Raising a lower bound with T1 and T2 operators, a few at a time: 5 electrons in 5 orbitals of the vinoxy radical with the three bonds at C1 each 8° out of plane

The vinoxy radical (C₂H₃O, SMILES [CH2]C=O, with its heavy atoms numbered from the left), with the three bonds at C1 each 8° out of plane. Bond lengths in Å: C2–O 1.23; C1–H4 1.08. We keep 5 electrons in 5 localized ROHF/cc-pVDZ orbitals of the doublet, and freeze the other 18. Filled in the mean field: 1 = σ(C1–H4), 2 = π(C2–O). Half filled: 3 = p(C1). Empty: 4 = π*(C2–O), 5 = σ*(C1–H4).

Let a_p and b_p remove an up and a down electron from orbital p, and E_pq = a_p†a_q + b_p†b_q. Then H = Σ h_pq E_pq + ½ Σ (pq|rs) (E_pq E_rs − δ_qr E_ps) is defined by these rounded integrals, with h_pq = h_qp and (pq|rs) = (qp|rs) = (rs|pq). Any others are set to zero. That can drop small repulsion integrals, apart from their mean field, which we add to h. With that and the rounding, this H is only a model of the active space. Energies are in millihartree.
h11 = −2316, h22 = −1825, h33 = −1812, h44 = −1457, h55 = −1395, h12 = 1, h13 = −2, h14 = −5, h15 = −135, h23 = −62, h24 = 11, h25 = −2, h34 = 38, h35 = −8, h45 = 22
(11|11) = 705, (11|22) = 236, (11|33) = 440, (11|44) = 286, (11|55) = 642, (22|22) = 552, (22|33) = 300, (22|44) = 489, (22|55) = 232, (33|33) = 488, (33|44) = 351, (33|55) = 432, (44|44) = 523, (44|55) = 284, (55|55) = 640
(13|13) = 33, (14|14) = 7, (15|15) = 152, (23|23) = 50, (24|24) = 129, (34|34) = 65, (35|35) = 22, (45|45) = 5
(11|12) = 2, (11|13) = −4, (11|14) = 9, (11|15) = 8, (11|23) = 49, (11|24) = 9, (11|34) = −84, (11|35) = 12, (22|13) = −3, (22|14) = −3, (22|15) = 22, (22|23) = −77, (22|24) = −58, (22|25) = 2, (22|34) = 87, (22|35) = −4, (33|12) = 2, (33|13) = 12, (33|14) = −3, (33|15) = 93, (33|23) = 46, (33|24) = 6, (33|34) = −72, (44|12) = −2, (44|14) = −3, (44|15) = 45, (44|23) = −21, (44|24) = 31, (44|34) = 54, (44|35) = −5, (44|45) = 2, (55|13) = −5, (55|14) = 8, (55|15) = −6, (55|23) = 49, (55|24) = 11, (55|25) = −2, (55|34) = −82, (55|35) = 9, (55|45) = 2
(12|13) = 6, (12|14) = −2, (12|24) = −2, (12|35) = 4, (12|45) = −2, (13|14) = −15, (13|15) = 9, (13|23) = 2, (13|25) = 4, (13|34) = −7, (13|35) = 21, (13|45) = −10, (14|15) = −2, (14|25) = −2, (14|35) = −10, (14|45) = 5, (15|23) = 18, (15|24) = 6, (15|34) = −29, (15|35) = −7, (15|45) = 5, (23|24) = 59, (23|25) = −2, (23|34) = −41, (24|34) = −19, (24|35) = −2, (24|45) = 2, (25|35) = 4, (25|45) = −2, (34|35) = −3, (35|45) = −10

E₀ is the lowest energy of this finite-basis H for 5 electrons with total spin 1/2. ⟨H⟩ is linear in the moments γ_pq = ⟨E_pq⟩ and Γ(pq|rs) = ⟨E_pq E_rs⟩ − δ_qr γ_ps, the spin-free one- and two-electron reduced density matrices (RDMs). As H is real, we can take the state to be real, with γ_pq = γ_qp and Γ(pq|rs) = Γ(rs|pq) = Γ(qp|sr). Minimizing ⟨H⟩ over all values of the moments that meet a chosen set of necessary conditions is a semidefinite program, and gives a lower bound (the variational 2-RDM method, or bootstrap).

Our operators are the excitations E_pq, the triplet excitations M_pq = √6 b_p†a_q, the singlet pairs S_pq = b_q a_p + b_p a_q, the triplet pairs T_pq = √6 a_q a_p, the hole pairs S† and T†, and c_p = √2 a_p and c†. The square roots only clear fractions. Averaging a state over all directions of its spin leaves γ and Γ unchanged, so we always do so, for trial states too. Then γ and Γ determine the averages of our operators' products, through ⟨a_p†a_q⟩ = γ_pq/2, ⟨a_p†b_r†b_s a_q⟩ = [2Γ(pq|rs) + Γ(ps|rq)]/6 and ⟨a_p†a_r†a_s a_q⟩ = [Γ(pq|rs) − Γ(ps|rq)]/6, and the same with a and b exchanged.

The N-representability conditions that we impose are:
- Sum rules, two for the number of electrons and one for the total spin: Σ γ_pp = 5, Σ_r Γ(pq|rr) = 4γ_pq and Σ Γ(pq|qp) = −4.
- The square O†O has ⟨O†O⟩ ≥ 0 for every real combination O of the operators in a chosen basis, so that their moment matrix ⟨A†B⟩ is positive semidefinite. It has a block for each type of operator, and the constant 1 counts as type E. Complete blocks give the P (S, T), Q (S†, T†) and G (E, M) conditions.

For a cubic operator O, the three-body terms cancel in the anticommutator {O†, O} = O†O + OO†, which we take as its square. So ⟨{O†, O}⟩ ≥ 0 is one more condition on the same moments (Erdahl). Cubic operators in the basis get blocks of their own, with entries ⟨{A†, B}⟩. The blocks Ec and Ma hold the products E_pq c_r (spin 1/2) and M_pq a_r (spin 3/2), and if complete they give the T2 condition. Sc and Ta hold S_pq c_r (spin 1/2) and T_pq a_r (spin 3/2), and give T1. Not all are independent, as S_pq c_r + S_qr c_p + S_rp c_q = 0. As in the T2′ condition, block Ec can also take linear operators L′ and L″, through ⟨(O + L′)†(O + L′) + (O + L″)(O + L″)†⟩ ≥ 0. We still write this as ⟨{O†, O}⟩, counting L′ and L″ among O's terms and marking them, as in c1′ and c1″.

This H is small enough to diagonalize, so we do that first. To make a trial state, we take the main kets of the exact lowest state, and optimize and round their amplitudes. This trial state, which we don't normalize, gives an upper bound. In its kets, pq creates the singlet pair a_p†b_q† + a_q†b_p†, pp creates a_p†b_p†, and a lone p creates a_p†.
ψ = 1000|11 22 3⟩ − 148|11 44 3⟩ − 121|11 34 2⟩ − 100|11 33 2⟩ − 86|22 55 3⟩ + 83|11 33 4⟩ − 34|11 24 3⟩ + 30|22 35 1⟩ + 19|15 22 4⟩ − 14|11 44 2⟩ + 13|44 55 3⟩ + 12|15 22 3⟩ + 11|34 55 2⟩ + 10|14 22 5⟩ − 10|22 33 4⟩ + 9|11 22 4⟩ + 9|15 33 2⟩ + 8|33 55 2⟩ + 7|22 33 5⟩ − 7|33 55 4⟩ + 6|14 25 3⟩ − 6|35 44 1⟩ + 5|13 22 4⟩ − 5|22 34 1⟩ − 5|22 55 1⟩ − 4|12 33 5⟩ − 4|22 44 3⟩ + 4|33 45 1⟩ + 3|11 35 2⟩ + 3|11 45 3⟩ + 3|14 23 5⟩ + 3|22 45 3⟩ + 3|24 55 3⟩
Its energy is U ≈ −6543.503, and its correlation energy, counted from its first ket, is 48. The orbitals hold 1.98, 1.91, 1.02, 0.07 and 0.02 electrons. By the gap we mean U minus the lower bound, and by a gain or loss a rise or fall of the lower bound. We also use E₀ to judge our progress and decide when to stop.

We start with every linear and quadratic operator in the basis. The bound is then −6548.35.

At each step we look for single operators or small groups that would rule out the current minimizer, and shortlist them, mainly by cheap estimates that use ψ. We try each candidate by solving again, and keep the one that raises the bound most per operator. Those that we show or work through are picked afterwards: the winner, and a sample that favours large gains and violations. Choices are made before rounding, and ties or very near ties are broken arbitrarily. Gains, losses and computed bounds follow from the rounded gaps, so a very small gain or loss shows as zero. Moments, matrix entries, weights and other diagnostics are each rounded from unrounded values, so they can disagree in the last digits, or show as zero when small. Numbers are computed in floating point unless they are called proved. Proved bounds are rounded outwards, and the windows between them come from the printed numbers, as do percentages. By the minimizer we mean the optimal moments, taken near their analytic centre if they aren't unique.

The dual solution is a certificate: it writes ⟨H⟩ as the bound plus nonnegative terms, such as weighted squares. A term's slack is its value in ψ, so the slacks add up to the gap and show where the bound, or ψ, falls short. In a tight certificate, an operator's square can therefore have a large weight only if the operator nearly annihilates ψ. A certificate's split into squares isn't unique, so squares that we quote in different places can come from different splits.

Step 1. The gap is 4.85. We try 37 candidates, and show 5.
Slack in each block or other part of the certificate, leaving out any that rounds to zero: E 1.85, M 1.52, S 0.63, S† 0.56, T 0.29.
Terms with most slack, taking at most one from each block: the square of E13 − 0.96 E35 + 0.6 E15 + 0.46 + … with weight 39 has 0.8; the square of M24 − 0.41 M15 − 0.16 M42 + 0.15 M33 + … with weight 80 has 0.7.
Gains from some candidates: E35c1, E41c5 and E45c1 → 0.09; S11c5 and S23c5 → 0.06; S11c5 and S34c5 → 0.15; S22c3, S23c4 and S33c4 → 0.21; T12a5, T13a5 and T23a4 → 0.15.
A larger group can help where its members can't. So when progress is slow, we may also add many of a block's operators at once, and repeatedly drop those that the certificate needs least. Of the groups along the way that are small enough for one step (never over 14) and keep over 15% of the gain that the pruning starts with, we take the one that gains most per operator. Blocks that are hardly violated or lack fewer than four operators are left out. A dash means that the operators added gain too little to be worth pruning, or that pruning left no such group. In block Ec the pruning starts from only 64 of the missing operators.
block | lowest eigenvalue if complete | missing operators | gain from all | group left by pruning | its gain | per operator
Ec | −0.049 | 135 | 4.72 | – | – | –
Ma | −0.041 | 50 | 2.55 | M11a3, M13a5, M14a5, M21a5, M22a3, M23a4, M32a3, M33a4, M41a5, M42a3, M42a4, M43a4, M51a3, M53a5 | 1.54 | 0.11
Sc | −0.053 | 50 | 4.04 | S11c5, S14c5, S22c3, S22c4, S22c5, S25c1, S33c2, S33c4, S44c2, S44c3, S44c5 | 0.64 | 0.058
Ta | −0.011 | 10 | 0.31 | T12a5, T13a5, T14a5, T23a4 | 0.23 | 0.058
We keep M11a3, M13a5, M14a5, M21a5, M22a3, M23a4, M32a3, M33a4, M41a5, M42a3, M42a4, M43a4, M51a3 and M53a5.

Step 2. The gap is 3.31. We try 62 candidates, and show 5.
Slack by part: E 1.16, M 0.40, S 0.40, S† 0.34, T 0.21, Ma 0.80.
Terms with most slack: the square of E15 − 0.91 E55 − 0.89 E11 + 0.85 E44 + … with weight 57 has 0.40; the square of M41a5 − 0.75 M53a5 + 0.69 M11a3 + 0.35 M21a5 + … with weight 38 has 0.34.
The off-diagonal moments that lower the minimizer's energy most, relative to ψ, are Γ(11|34) = 0.103 (0.083 in ψ; coefficient −168 in ⟨H⟩, counting every term with this moment), Γ(24|24) = −0.293 (−0.278 in ψ; coefficient 129 in ⟨H⟩), Γ(22|23) = 0.104 (0.095 in ψ; coefficient −154 in ⟨H⟩) and Γ(15|15) = −0.178 (−0.170 in ψ; coefficient 152 in ⟨H⟩).
Gains from some candidates: M11a4 and M32a4 → 0.10; M32a4 → 0.06; M33a5 → 0.06; S11c5 and S34c5 → 0.11; T12a5, T13a5 and T23a4 → 0.18.
We again add many operators at once and prune them. In block Ec the pruning starts from only 64 of the missing operators.
block | lowest eigenvalue if complete | missing operators | gain from all | group left by pruning | its gain | per operator
Ec | −0.031 | 135 | 3.18 | E11c4, E31c1, E31c5, E32c2, E32c3, E32c4, E33c2, E34c4, E34c5, E35c1, E35c5, E42c2, c4′, c4″ | 0.36 | 0.026
Ma | −0.013 | 36 | 1.01 | M11a4, M11a5, M31a3, M31a5, M32a4, M33a5, M34a5, M41a3, M43a5, M51a4, M51a5 | 0.61 | 0.055
Sc | −0.032 | 50 | 2.52 | S11c3, S11c4, S11c5, S13c5, S25c1, S33c2, S33c4, S35c1, S35c2, S44c2, S44c3, S45c1, S55c1, S55c3 | 0.89 | 0.064
Ta | −0.0076 | 10 | 0.43 | T12a3, T12a5, T13a5, T14a5, T23a4 | 0.36 | 0.072
We keep T12a3, T12a5, T13a5, T14a5 and T23a4.

Step 3. The gap is 2.949. We try 69 candidates, and show 4.
Gains from some candidates: M11a4 → 0.087; M51a4 → 0.024; S11c5 → 0.008; S11c5 and S34c5 → 0.102.
We again add many operators at once and prune them. In block Ec the pruning starts from only 64 of the missing operators.
block | lowest eigenvalue if complete | missing operators | gain from all | group left by pruning | its gain | per operator
Ec | −0.034 | 135 | 2.816 | – | – | –
Ma | −0.018 | 36 | 0.870 | M11a4, M41a3 | 0.178 | 0.089
Sc | −0.038 | 50 | 2.249 | S11c3, S11c4, S11c5, S13c5, S33c2, S33c4, S35c1, S44c2, S44c3, S45c1, S45c3, S55c2, S55c3 | 0.676 | 0.052
Ta | −0.0062 | 5 | 0.072 | – | – | –
We keep M11a4 and M41a3.

Step 4. The gap is 2.771. We try 48 candidates, and show 7.
Gains from some candidates: M31a3 → 0.016; M31a5 → 0.010; M32a4 → 0.016; M51a4 → 0.047; S11c5 and S34c5 → 0.096; S22c3, S23c4, S33c2 and S44c2 → 0.338; T34a5 → 0.017.
We again add many operators at once and prune them. In block Ec the pruning starts from only 64 of the missing operators.
block | lowest eigenvalue if complete | missing operators | gain from all | group left by pruning | its gain | per operator
Ec | −0.032 | 135 | 2.638 | E22c2, E22c3, E22c4, E23c2, E24c3, E31c1, E33c4, E35c1, E42c3, E43c4, E44c3, E44c4, c4′, c4″ | 0.289 | 0.021
Ma | −0.013 | 34 | 0.692 | M33a5, M34a5, M43a5, M51a4, M51a5 | 0.225 | 0.045
Sc | −0.034 | 50 | 2.071 | S11c3, S12c5, S13c5, S14c5, S22c3, S23c4, S33c4, S34c2, S35c1, S44c2, S44c3, S45c1, S55c3 | 0.960 | 0.074
Ta | −0.0059 | 5 | 0.056 | – | – | –
We keep S22c3, S23c4, S33c2 and S44c2.

If a square averages to −v at the minimizer, forcing it up to zero should raise the bound by about kv²/2, where k is its stiffness. A new operator often gains more than that, since it allows other squares too. One extra solve gives the stiffness of every square: 1/k = gᵀ(∇²Φ)⁻¹g, where g is the gradient of that average with respect to the independent moments, and Φ = −μ Σ log det is the interior-point solver's barrier, summed over the blocks and scalar inequalities, at the central path's point with μ = gap/200.

Step 5. The gap is 2.433. We try 52 candidates, and show 8.
Terms with most slack: the square of M53a5 − 0.98 M11a3 − 0.81 M41a5 − 0.6 M22a3 + … with weight 59 has 0.42; the square of M15 − 0.21 M24 + 0.17 M55 − 0.09 M51 + … with weight 99 has 0.33.
The minimizer has γ44 = 0.075 (0.071 in ψ). For A = T23a4, B = T12a5 and C = T12a4,
⟨{A†, A}⟩ = 6 − 3γ22 − 3γ33 − 3γ44 + Γ(22|33) + Γ(22|44) − Γ(23|32) − Γ(24|42) + Γ(33|44) − Γ(34|43) = 0.00050
⟨{A†, B}⟩ = −Γ(13|54) + Γ(14|53) = −0.0009, ⟨{B†, B}⟩ = 6 − 3γ11 − 3γ22 − 3γ55 + Γ(11|22) + Γ(11|55) − Γ(12|21) − Γ(15|51) + Γ(22|55) − Γ(25|52) = 0.0062
⟨{A†, C}⟩ = 3γ13 + Γ(12|23) − Γ(13|22) − Γ(13|44) + Γ(14|43) = −0.0044, ⟨{B†, C}⟩ = −3γ45 + Γ(11|45) − Γ(14|51) + Γ(22|45) − Γ(24|52) = −0.0079, ⟨{C†, C}⟩ = 6 − 3γ11 − 3γ22 − 3γ44 + Γ(11|22) + Γ(11|44) − Γ(12|21) − Γ(14|41) + Γ(22|44) − Γ(24|42) = 0.045
So O = A + 0.3B + 0.15C has ⟨{O†, O}⟩ = −0.00050, against 0.0013 in ψ.
Adding T12a4 would give the enlarged matrix the lowest eigenvalue −0.00062, whose eigenvector's square has stiffness 6500, which suggests a gain of 0.001. It gains 0.003.
Other candidates:
add | lowest eigenvector of the enlarged matrix | eigenvalue −v | eigenvector's square in ψ | k | kv²/2 | gain
M13a4 | 0.5 M53a5 + 0.5 M43a4 + 0.4 M11a4 + 0.014 M13a4 + … | −0.00048 | 0.0027 | 40000 | 0.005 | 0.035
M52a5 | 0.6 M11a3 − 0.5 M52a5 + 0.5 M41a5 − 0.3 M53a5 + … | −0.0017 | 0.0045 | 14000 | 0.020 | 0.077
S11c5 | S11c5 | −0.00068 | 0.0012 | 3000 | 0.001 | 0.000
S22c4 | 0.6 S33c2 − 0.5 S23c4 + 0.5 S22c4 + 0.5 S44c2 + … | −0.0041 | 0.0023 | 4500 | 0.038 | 0.069
S22c4, S34c2, S44c3 | 0.7 S34c2 + 0.5 S22c4 − 0.5 S23c4 − 0.1 S44c3 + … | −0.012 | 0.0017 | 1900 | 0.14 | 0.205
S34c2 | 0.7 S34c2 + 0.5 S44c2 + 0.4 S33c2 + 0.1 S22c3 + … | −0.0024 | 0.0012 | 3600 | 0.010 | 0.011
T34a5 | T23a4 + 0.2 T13a5 + 0.1 T12a5 − 0.015 T34a5 + … | −0.00054 | 0.00088 | 70000 | 0.010 | 0.025
We keep M52a5, which takes two electrons from π(C2–O) and σ*(C1–H4) and puts one into σ*(C1–H4). The new certificate has M52a5 in the square of M11a3 + 0.89 M41a5 − 0.71 M53a5 − 0.43 M52a5 + …, with weight 41.

Step 6. The gap is 2.356. We try 52 candidates, and show 10.
Slack by part: E 0.75, M 0.41, S 0.15, S† 0.17, T 0.08, Ma 0.58, Sc 0.04, Ta 0.18.
For A = S33c2, B = S22c4, C = S44c2 and D = S22c3,
⟨{A†, A}⟩ = 8 − 4γ22 − 8γ33 + 4Γ(22|33) + 4Γ(33|33) = 0.0458
⟨{A†, B}⟩ = −4Γ(23|43) = −0.0133, ⟨{B†, B}⟩ = 8 − 8γ22 − 4γ44 + 4Γ(22|22) + 4Γ(22|44) = 0.0280
⟨{A†, C}⟩ = 4Γ(34|34) = 0.0015, ⟨{B†, C}⟩ = 4γ24 − 4Γ(22|24) − 4Γ(24|44) = −0.0291, ⟨{C†, C}⟩ = 8 − 4γ22 − 8γ44 + 4Γ(22|44) + 4Γ(44|44) = 0.048
⟨{A†, D}⟩ = 4γ23 − 4Γ(22|23) − 4Γ(23|33) = −0.4017, ⟨{B†, D}⟩ = −4γ34 + 4Γ(22|34) = 0.024, ⟨{C†, D}⟩ = −4Γ(24|34) = 0.042, ⟨{D†, D}⟩ = 8 − 8γ22 − 4γ33 + 4Γ(22|22) + 4Γ(22|33) = 3.83
So O = A + 0.6B + 0.2C + 0.1D has ⟨{O†, O}⟩ = −0.0020, against 0.0043 in ψ.
Adding S22c4 would give eigenvalue −0.0035 and stiffness 4800, so we expect 0.029. It gains 0.061.
Other candidates:
add | eigenvector | −v | in ψ | k | kv²/2 | gain
M31a5 | 0.7 M21a5 − 0.6 M31a5 + 0.2 M11a3 − 0.2 M53a5 + … | −0.0036 | 0.0039 | 3700 | 0.024 | 0.035
M32a4 | 0.9 M22a3 + 0.3 M32a4 − 0.2 M52a5 − 0.1 M21a5 + … | −0.0021 | 0.0020 | 17000 | 0.037 | 0.052
M32a5 | 0.5 M22a3 + 0.5 M53a5 − 0.5 M21a5 + 0.08 M32a5 + … | −0.0010 | 0.0042 | 12000 | 0.006 | 0.016
M33a5 | 0.7 M41a5 + 0.5 M11a3 − 0.5 M52a5 + 0.03 M33a5 + … | −0.0016 | 0.0053 | 24000 | 0.031 | 0.076
M41a4 | 0.6 M41a5 − 0.4 M43a4 − 0.4 M11a4 + 0.2 M41a4 + … | −0.0031 | 0.0070 | 3200 | 0.015 | 0.064
M53a4 | 0.7 M53a5 + 0.4 M43a4 − 0.3 M11a3 + 0.06 M53a4 + … | −0.00037 | 0.0020 | 60000 | 0.004 | 0.021
S14c2 | 0.8 S23c4 − 0.5 S44c2 − 0.3 S14c2 + 0.2 S33c2 + … | −0.0022 | 0.0034 | 1700 | 0.004 | 0.008
S22c4, S34c2, S44c3 | 0.7 S34c2 + 0.5 S22c4 − 0.5 S23c4 − 0.1 S44c3 + … | −0.012 | 0.0017 | 2000 | 0.14 | 0.220
T34a5 | T23a4 + 0.2 T13a5 + 0.1 T12a5 − 0.017 T34a5 + … | −0.00070 | 0.0011 | 56000 | 0.014 | 0.031
We keep M33a5, which takes two electrons from p(C1) and σ*(C1–H4) and puts one into p(C1).

Step 7. The gap is 2.280. We try 52 candidates, and show 9.
The minimizer has γ34 = 0.050 (0.042 in ψ; coefficient 76 in ⟨H⟩) and γ44 = 0.0745 (0.0711 in ψ). For A = T14a5, B = T13a5 and C = T13a4,
⟨{A†, A}⟩ = 6 − 3γ11 − 3γ44 − 3γ55 + Γ(11|44) + Γ(11|55) − Γ(14|41) − Γ(15|51) + Γ(44|55) − Γ(45|54) = 0.0012
⟨{A†, B}⟩ = −3γ34 + Γ(11|34) − Γ(13|41) + Γ(34|55) − Γ(35|54) = −0.0009, ⟨{B†, B}⟩ = 6 − 3γ11 − 3γ33 − 3γ55 + Γ(11|33) + Γ(11|55) − Γ(13|31) − Γ(15|51) + Γ(33|55) − Γ(35|53) = 0.0021
⟨{A†, C}⟩ = 3γ35 − Γ(11|35) + Γ(13|51) + Γ(34|45) − Γ(35|44) = −0.0104, ⟨{B†, C}⟩ = −3γ45 + Γ(11|45) − Γ(14|51) + Γ(33|45) − Γ(34|53) = −0.0076, ⟨{C†, C}⟩ = 6 − 3γ11 − 3γ33 − 3γ44 + Γ(11|33) + Γ(11|44) − Γ(13|31) − Γ(14|41) + Γ(33|44) − Γ(34|43) = 0.098
So O = A + 0.7B + 0.2C has ⟨{O†, O}⟩ = −0.0014, against 0.010 in ψ.
Adding T13a4 would give eigenvalue −0.0016 and stiffness 6100, so we expect 0.008. It gains 0.019.
Other candidates:
add | eigenvector | −v | in ψ | k | kv²/2 | gain
M11a2 | 0.6 M22a3 + 0.5 M11a2 − 0.5 M11a3 − 0.2 M43a4 + … | −0.0034 | 0.0061 | 1200 | 0.007 | 0.014
M31a5 | 0.7 M21a5 − 0.6 M31a5 + 0.2 M11a3 − 0.2 M53a5 + … | −0.0037 | 0.0039 | 3500 | 0.024 | 0.032
M32a4 | 0.9 M22a3 + 0.3 M32a4 − 0.3 M52a5 − 0.1 M21a5 + … | −0.0020 | 0.0019 | 17000 | 0.034 | 0.050
M51a4 | 0.7 M53a5 + 0.4 M43a4 + 0.4 M11a4 − 0.08 M51a4 + … | −0.0010 | 0.0021 | 56000 | 0.028 | 0.046
S22c4 | 0.6 S33c2 − 0.5 S23c4 + 0.4 S22c4 + 0.4 S44c2 + … | −0.0034 | 0.0022 | 4600 | 0.027 | 0.056
S22c4, S34c2, S44c3 | 0.7 S34c2 + 0.5 S22c4 − 0.5 S23c4 − 0.1 S44c3 + … | −0.012 | 0.0016 | 2100 | 0.15 | 0.235
S33c5 | 0.8 S23c4 − 0.4 S44c2 − 0.3 S33c2 + 0.2 S33c5 + … | −0.0010 | 0.0010 | 1800 | 0.001 | 0.004
S45c2 | 0.7 S23c4 − 0.5 S33c2 − 0.4 S44c2 + 0.2 S45c2 + … | −0.0015 | 0.0024 | 3300 | 0.004 | 0.017
We keep S22c4, S34c2 and S44c3. The new certificate has S44c3 in the square of S23c4 − 0.9 S34c2 − 0.69 S22c4 + 0.17 S44c3 + …, with weight 16, and its cross terms with S44c3 supply −20 of the coefficient −82 of Γ(23|34) in ⟨H⟩.

Step 8. The gap is 2.045. We try 51 candidates, and show 5.
Gains from some candidates: M21a3 → 0.020; M41a4 → 0.062; M41a4 and M43a5 → 0.097; S13c2 → 0.064; T13a4 → 0.031.
We again add many operators at once and prune them. In block Ec the pruning starts from only 64 of the missing operators.
block | lowest eigenvalue if complete | missing operators | gain from all | group left by pruning | its gain | per operator
Ec | −0.030 | 135 | 1.912 | E11c2, E11c4, E22c2, E22c3, E23c4, E24c3, E24c4, E33c2, E34c3, E44c3, c3′, c4′, c2″, c3″ | 0.085 | 0.0061
Ma | −0.017 | 32 | 0.703 | M22a4, M34a5, M43a5, M51a4, M51a5 | 0.255 | 0.051
Sc | −0.025 | 43 | 1.345 | S11c2, S11c5, S14c5, S22c1, S24c5, S33c1, S33c5, S34c1, S35c4, S44c1, S44c5, S45c3, S55c1 | 0.294 | 0.023
Ta | −0.010 | 5 | 0.100 | – | – | –
We keep S13c2, which takes three electrons from σ(C1–H4), π(C2–O) and p(C1).

Step 9. The gap is 1.981. We try 69 candidates, and show 7.
The minimizer has Γ(23|52) = 0.012 (0.000 in ψ; coefficient −4 in ⟨H⟩) and γ44 = 0.0729 (0.0711 in ψ). For A = S23c4, B = S34c2, C = S25c4 and D = S25c3,
⟨{A†, A}⟩ = 4 − 2γ22 − 2γ33 − 2γ44 + 2Γ(22|33) + Γ(22|44) + 2Γ(23|32) + Γ(33|44) = 0.04650
⟨{A†, B}⟩ = −2 + γ22 + γ33 + γ44 − Γ(22|33) − Γ(23|32) + Γ(24|42) − Γ(33|44) − Γ(34|43) = −0.06284, ⟨{B†, B}⟩ = 4 − 2γ22 − 2γ33 − 2γ44 + Γ(22|33) + Γ(22|44) + 2Γ(33|44) + 2Γ(34|43) = 0.0855
⟨{A†, C}⟩ = −2γ35 + 2Γ(22|35) + 2Γ(23|52) + Γ(35|44) = 0.0073, ⟨{B†, C}⟩ = γ35 − Γ(22|35) − Γ(23|52) − Γ(34|45) − Γ(35|44) = −0.0012, ⟨{C†, C}⟩ = 4 − 2γ22 − 2γ44 − 2γ55 + Γ(22|44) + 2Γ(22|55) + 2Γ(25|52) + Γ(44|55) = 0.056
⟨{A†, D}⟩ = γ45 − Γ(22|45) − Γ(24|52) + Γ(34|53) = 0.0001, ⟨{B†, D}⟩ = γ45 − Γ(22|45) − Γ(24|52) − Γ(33|45) − Γ(34|53) = −0.0016, ⟨{C†, D}⟩ = −2γ34 + Γ(22|34) + Γ(34|55) = −0.046, ⟨{D†, D}⟩ = 4 − 2γ22 − 2γ33 − 2γ55 + Γ(22|33) + 2Γ(22|55) + 2Γ(25|52) + Γ(33|55) = 0.068
So O = A + 0.7B − 0.2C − 0.1D has ⟨{O†, O}⟩ = −0.00088, against 0.0014 in ψ.
Adding S25c3 and S25c4 would give eigenvalue −0.0058 and stiffness 630, so we expect 0.011. They gain 0.036, and separately they gain 0.001 and 0.033.
Other candidates:
add | eigenvector | −v | in ψ | k | kv²/2 | gain
M22a4 | 0.7 M22a3 − 0.5 M52a5 + 0.2 M22a4 + 0.2 M11a3 + … | −0.0015 | 0.0025 | 19000 | 0.021 | 0.058
M32a5 | 0.6 M52a5 − 0.4 M22a3 − 0.4 M41a5 − 0.1 M32a5 + … | −0.0014 | 0.0061 | 7200 | 0.007 | 0.025
M43a5 | 0.6 M53a5 − 0.5 M41a5 − 0.3 M11a3 + 0.2 M43a5 + … | −0.0022 | 0.0049 | 5100 | 0.012 | 0.040
M53a4 | 0.8 M53a5 + 0.3 M43a4 − 0.3 M11a3 + 0.1 M53a4 + … | −0.0012 | 0.0030 | 15000 | 0.011 | 0.050
S45c2 | 0.7 S33c2 + 0.6 S44c2 − 0.3 S34c2 − 0.3 S45c2 + … | −0.0044 | 0.0062 | 1600 | 0.015 | 0.029
T13a4 | 0.7 T14a5 + 0.6 T13a5 − 0.2 T12a5 + 0.2 T13a4 + … | −0.0031 | 0.0075 | 3100 | 0.015 | 0.035
We keep M22a4, which takes two electrons from π(C2–O) and π*(C2–O) and puts one into π(C2–O).

Step 10. The gap is 1.923. We try 70 candidates, and show 11.
The minimizer has Γ(11|25) = −0.010 (−0.005 in ψ; coefficient 0 in ⟨H⟩) and Γ(55|55) = 0.0161 (0.0147 in ψ). For A = M51a5, B = M21a5, C = M43a5 and D = M33a5,
⟨{A†, A}⟩ = 3γ55 − Γ(11|55) − 2Γ(15|51) − 3Γ(55|55) = 0.0062
⟨{A†, B}⟩ = 3γ25 − 2Γ(11|25) − Γ(12|51) − 3Γ(25|55) = 0.0019, ⟨{B†, B}⟩ = 3γ22 − 2Γ(11|22) + Γ(11|55) − Γ(12|21) − Γ(15|51) − 2Γ(22|55) − Γ(25|52) = 0.0025
⟨{A†, C}⟩ = −2Γ(13|45) − Γ(15|43) = −0.0084, ⟨{B†, C}⟩ = −Γ(12|43) − 2Γ(13|42) = 0.0042, ⟨{C†, C}⟩ = 3γ44 − 2Γ(33|44) + Γ(33|55) − Γ(34|43) − Γ(35|53) − 2Γ(44|55) − Γ(45|54) = 0.072
⟨{A†, D}⟩ = −2Γ(13|35) − Γ(15|33) = 0.120, ⟨{B†, D}⟩ = −Γ(12|33) − 2Γ(13|32) = 0.004, ⟨{C†, D}⟩ = 3γ34 − 3Γ(33|34) − 2Γ(34|55) − Γ(35|54) = 0.044, ⟨{D†, D}⟩ = 3γ33 − 3Γ(33|33) − Γ(33|55) − 2Γ(35|53) = 2.94
So O = A − 0.6B + 0.2C − 0.04D has ⟨{O†, O}⟩ = −0.0021, against 0.0066 in ψ.
Adding M43a5 and M51a5 would give eigenvalue −0.0042 and stiffness 4700, so we expect 0.041. They gain 0.089, and separately they gain 0.040 and 0.007.
Other candidates:
add | eigenvector | −v | in ψ | k | kv²/2 | gain
M13a4 | 0.6 M43a4 + 0.5 M11a4 − 0.5 M42a4 + 0.013 M13a4 + … | −0.00043 | 0.0033 | 26000 | 0.002 | 0.017
M32a4 | 0.6 M11a4 + 0.4 M43a4 − 0.4 M32a4 − 0.4 M42a4 + … | −0.0011 | 0.0052 | 5300 | 0.003 | 0.008
M51a4 | 0.8 M53a5 + 0.4 M11a4 − 0.3 M21a5 − 0.08 M51a4 + … | −0.00087 | 0.0025 | 39000 | 0.015 | 0.042
M52a4 | 0.5 M53a5 + 0.5 M52a5 − 0.4 M43a4 + 0.2 M52a4 + … | −0.0019 | 0.0053 | 3200 | 0.006 | 0.040
M53a4 | 0.8 M53a5 + 0.3 M43a4 + 0.3 M11a4 + 0.1 M53a4 + … | −0.0013 | 0.0032 | 13000 | 0.011 | 0.049
S11c5, S24c5, S34c5 | 0.5 S11c5 − 0.5 S24c5 + 0.5 S34c2 − 0.4 S33c2 + … | −0.0087 | 0.0045 | 1500 | 0.057 | 0.129
S11c5, S34c5 | S11c5 + 0.2 S23c4 − 0.1 S33c2 − 0.07 S22c4 + … | −0.0053 | 0.0038 | 4400 | 0.062 | 0.069
S24c5, S34c5 | 0.6 S34c2 − 0.6 S24c5 − 0.4 S33c2 − 0.4 S23c4 + … | −0.0073 | 0.0047 | 1000 | 0.027 | 0.049
S45c2 | 0.7 S33c2 + 0.5 S44c2 − 0.3 S45c2 − 0.3 S34c2 + … | −0.0044 | 0.0064 | 1200 | 0.012 | 0.022
T13a4 | 0.8 T14a5 + 0.6 T13a5 − 0.2 T12a5 + 0.2 T13a4 + … | −0.0033 | 0.0079 | 2900 | 0.016 | 0.035
We keep M53a4, which takes two electrons from p(C1) and π*(C2–O) and puts one into σ*(C1–H4). Since M53a4 takes an electron from the nearly empty π*(C2–O), and its adjoint takes an electron from the nearly empty σ*(C1–H4), both nearly annihilate ψ, and its square averages to only 0.11 there.

Step 11. The gap is 1.874. We try 69 candidates, and show 4.
Gains from some candidates: M31a5 → 0.043; M51a4 → 0.044; S11c2 → 0.034; S23c5 and S24c5 → 0.041.
We again add many operators at once and prune them. In block Ec the pruning starts from only 64 of the missing operators.
block | lowest eigenvalue if complete | missing operators | gain from all | group left by pruning | its gain | per operator
Ec | −0.027 | 135 | 1.741 | E11c3, E11c4, E13c1, E14c1, E22c4, E32c3, E32c4, E33c2, E33c4, E34c4, E42c2, c2′, c4′, c2″ | 0.101 | 0.0072
Ma | −0.015 | 30 | 0.578 | M31a5, M34a5, M43a5, M51a4, M51a5 | 0.196 | 0.039
Sc | −0.023 | 42 | 1.177 | S11c2, S11c3, S13c5, S14c5, S33c4, S35c1, S55c3 | 0.503 | 0.072
Ta | −0.0087 | 5 | 0.074 | – | – | –
We keep S11c2, S11c3, S13c5, S14c5, S33c4, S35c1 and S55c3.

Step 12. The gap is 1.371. We try 50 candidates, and show 8.
Off the diagonal, the energy is lowered most by Γ(11|34) = 0.091 (0.083 in ψ; coefficient −168 in ⟨H⟩), Γ(23|55) = −0.006 (0.001 in ψ; coefficient 98 in ⟨H⟩), Γ(15|34) = 0.038 (0.025 in ψ; coefficient −58 in ⟨H⟩) and Γ(22|23) = 0.099 (0.095 in ψ; coefficient −154 in ⟨H⟩).
add | eigenvector | −v | in ψ | k | kv²/2 | gain
M31a5 | 0.6 M31a5 + 0.5 M53a5 − 0.4 M41a5 + 0.3 M11a4 + … | −0.0014 | 0.0018 | 42000 | 0.041 | 0.068
M41a4, M43a5 | 0.8 M41a5 − 0.3 M43a4 − 0.3 M43a5 + 0.2 M41a4 + … | −0.0077 | 0.010 | 860 | 0.025 | 0.057
S14c3 | 0.7 S33c4 + 0.4 S33c2 + 0.3 S44c2 − 0.3 S14c3 + … | −0.0049 | 0.0087 | 780 | 0.009 | 0.015
S15c4 | 0.6 S15c4 + 0.6 S14c5 − 0.4 S33c4 + 0.2 S23c4 + … | −0.00094 | 0.0022 | 21000 | 0.009 | 0.014
S22c1 | 0.7 S34c2 − 0.6 S23c4 + 0.3 S44c2 − 0.007 S22c1 + … | −0.00031 | 0.0011 | 48000 | 0.002 | 0.006
S55c2 | 0.6 S35c1 + 0.6 S14c5 − 0.3 S13c5 + 0.08 S55c2 + … | −0.0013 | 0.0021 | 44000 | 0.037 | 0.057
T12a4 | 0.8 T23a4 + 0.5 T12a5 + 0.2 T12a4 + 0.08 T13a5 + … | −0.0027 | 0.0028 | 1700 | 0.006 | 0.011
T34a5 | 0.7 T23a4 + 0.5 T13a5 − 0.5 T14a5 − 0.013 T34a5 + … | −0.00049 | 0.00084 | 83000 | 0.010 | 0.018
We keep M31a5, which takes two electrons from σ(C1–H4) and σ*(C1–H4) and puts one into p(C1). Since M31a5 takes an electron from the nearly empty σ*(C1–H4), and its adjoint puts an electron into the nearly full σ(C1–H4), both nearly annihilate ψ, and its square averages to only 0.0014 there. The new certificate has M31a5 in the square of M53a5 − 0.77 M11a3 − 0.56 M41a5 + 0.49 M31a5 − 0.17 M21a5 + …, with weight 51, and its cross terms with M31a5 supply 17 of the coefficient 98 of Γ(11|23) in ⟨H⟩.

Step 13. The gap is 1.303. We try 51 candidates, and show 6.
add | eigenvector | −v | in ψ | k | kv²/2 | gain
M51a4 | 0.8 M53a5 + 0.4 M31a5 + 0.3 M11a4 − 0.07 M51a4 + … | −0.00073 | 0.0024 | 43000 | 0.011 | 0.037
M54a5 | 0.6 M53a5 − 0.4 M43a4 − 0.4 M54a5 + 0.3 M31a5 + … | −0.00084 | 0.0021 | 7000 | 0.002 | 0.009
S11c4 | 0.7 S13c5 − 0.5 S14c5 − 0.4 S35c1 − 0.06 S11c4 + … | −0.00072 | 0.0017 | 44000 | 0.011 | 0.018
S35c2 | 0.9 S33c2 + 0.3 S35c2 − 0.2 S14c5 + 0.2 S13c5 + … | −0.0050 | 0.0088 | 760 | 0.010 | 0.034
S55c2 | 0.7 S35c1 + 0.5 S14c5 + 0.3 S34c2 + 0.09 S55c2 + … | −0.0017 | 0.0022 | 29000 | 0.042 | 0.070
T34a5 | 0.7 T23a4 + 0.5 T13a5 + 0.4 T12a5 − 0.013 T34a5 + … | −0.00050 | 0.00078 | 60000 | 0.008 | 0.015
We keep S55c2, which takes three electrons from π(C2–O) and σ*(C1–H4).

Step 14. The gap is 1.233. We try 51 candidates, and show 8.
Slack by part: E 0.43, M 0.16, S 0.06, S† 0.14, Ma 0.18, Sc 0.19, Ta 0.07.
add | eigenvector | −v | in ψ | k | kv²/2 | gain
M41a4, M43a5 | 0.8 M41a5 − 0.3 M43a4 + 0.2 M41a4 − 0.2 M43a5 + … | −0.0073 | 0.010 | 900 | 0.024 | 0.060
M51a4 | 0.8 M53a5 + 0.3 M11a4 + 0.2 M31a5 − 0.06 M51a4 + … | −0.00056 | 0.0024 | 59000 | 0.009 | 0.026
S12c5 | 0.5 S12c5 − 0.5 S14c5 − 0.4 S35c1 + 0.4 S44c2 + … | −0.00080 | 0.0014 | 6900 | 0.002 | 0.006
S25c1 | 0.7 S35c1 + 0.5 S25c1 + 0.4 S14c5 + 0.3 S34c2 + … | −0.00079 | 0.0013 | 17000 | 0.005 | 0.012
S45c2 | 0.7 S44c2 + 0.4 S33c2 − 0.4 S35c1 − 0.2 S45c2 + … | −0.0030 | 0.0040 | 4500 | 0.020 | 0.049
S45c3 | 0.4 S13c5 − 0.4 S23c4 − 0.4 S14c5 + 0.021 S45c3 + … | −0.00083 | 0.0012 | 65000 | 0.022 | 0.035
S55c4 | 0.6 S13c5 − 0.5 S35c1 − 0.4 S14c5 + 0.011 S55c4 + … | −0.00053 | 0.0018 | 90000 | 0.013 | 0.023
T34a5 | 0.7 T23a4 + 0.5 T13a5 + 0.4 T12a5 − 0.013 T34a5 + … | −0.00049 | 0.00080 | 64000 | 0.008 | 0.014
We keep S45c2, which takes three electrons from π(C2–O), π*(C2–O) and σ*(C1–H4).

Step 15. The gap is 1.184. We try 69 candidates, and show 4.
Terms with most slack: the square of E15 + 0.3 E44 + 0.25 E22 − 0.25 E55 + … with weight 281 has 0.18; the square of M53a5 − 0.76 M11a3 − 0.56 M41a5 + 0.54 M31a5 + … with weight 51 has 0.14.
Gains from some candidates: M51a4 → 0.030; S12c5 → 0.006; S45c3 → 0.022; T23a5 and T24a5 → 0.048.
We again add many operators at once and prune them. In block Ec the pruning starts from only 64 of the missing operators.
block | lowest eigenvalue if complete | missing operators | gain from all | group left by pruning | its gain | per operator
Ec | −0.018 | 135 | 1.051 | – | – | –
Ma | −0.010 | 29 | 0.208 | M41a4, M43a5, M51a4 | 0.073 | 0.024
Sc | −0.015 | 33 | 0.490 | S11c4, S11c5, S35c4, S45c1, S45c3, S55c4 | 0.255 | 0.043
Ta | −0.0085 | 5 | 0.059 | – | – | –
We keep S11c4, S11c5, S35c4, S45c1, S45c3 and S55c4.

At step 14 we also tried adding many operators at once and pruning them, but got no better small group. With 49 operators added, the bound is −6544.432 and the gap is 0.929. We stop here to keep the program small.

To judge what completing one block would gain, we can add up kv²/2 over the negative eigenvectors that it would have at the last minimizer:
block | lowest eigenvalue | Σ kv²/2 | gain
Ec | −0.015 | 0.51 | 0.796
Ma | −0.0070 | 0.074 | 0.165
Sc | −0.015 | 0.14 | 0.235
Ta | −0.0069 | 0.019 | 0.057
Completing every cubic block would leave a gap of 0.132.

The sum-of-squares certificate for the conditions that we chose, rounded to rational numbers and verified in exact arithmetic, proves E₀ ≥ −6544.432. These are some of its main squares:
weight | operator | slack
154 | E22 + 0.99 E44 + 0.6 E34 − 3.15 + … | 0.14
44 | S11c5 − 0.48 S34c2 − 0.28 S22c4 + 0.2 S44c2 + … | 0.05
44 | S13c5 − 0.67 S35c1 − 0.43 S14c5 − 0.42 S34c2 + … | 0.12
30 | S23c4 − 0.71 S44c2 − 0.42 S34c2 − 0.35 S33c4 + … | 0.05
26 | M11a3 − 0.91 M31a5 − 0.82 M53a5 + 0.62 M41a5 + … | 0.06
13 | S44c2 − 0.67 S35c1 − 0.45 S14c5 + 0.24 S33c4 + … | 0.05
The sum E22 + E44 counts the electrons in π(C2–O) and π*(C2–O) together, and that number fluctuates much less than its parts: its variance is 0.017 in ψ, against 0.13 for E22 alone.

With the trial state, we have proved −6544.432 ≤ E₀ ≤ −6543.502, a window of 0.930, or 1.9% of ψ's correlation energy. Our earlier diagonalization gave E₀ ≈ −6543.595, so the lower bound is off by 0.837 and the upper by 0.093.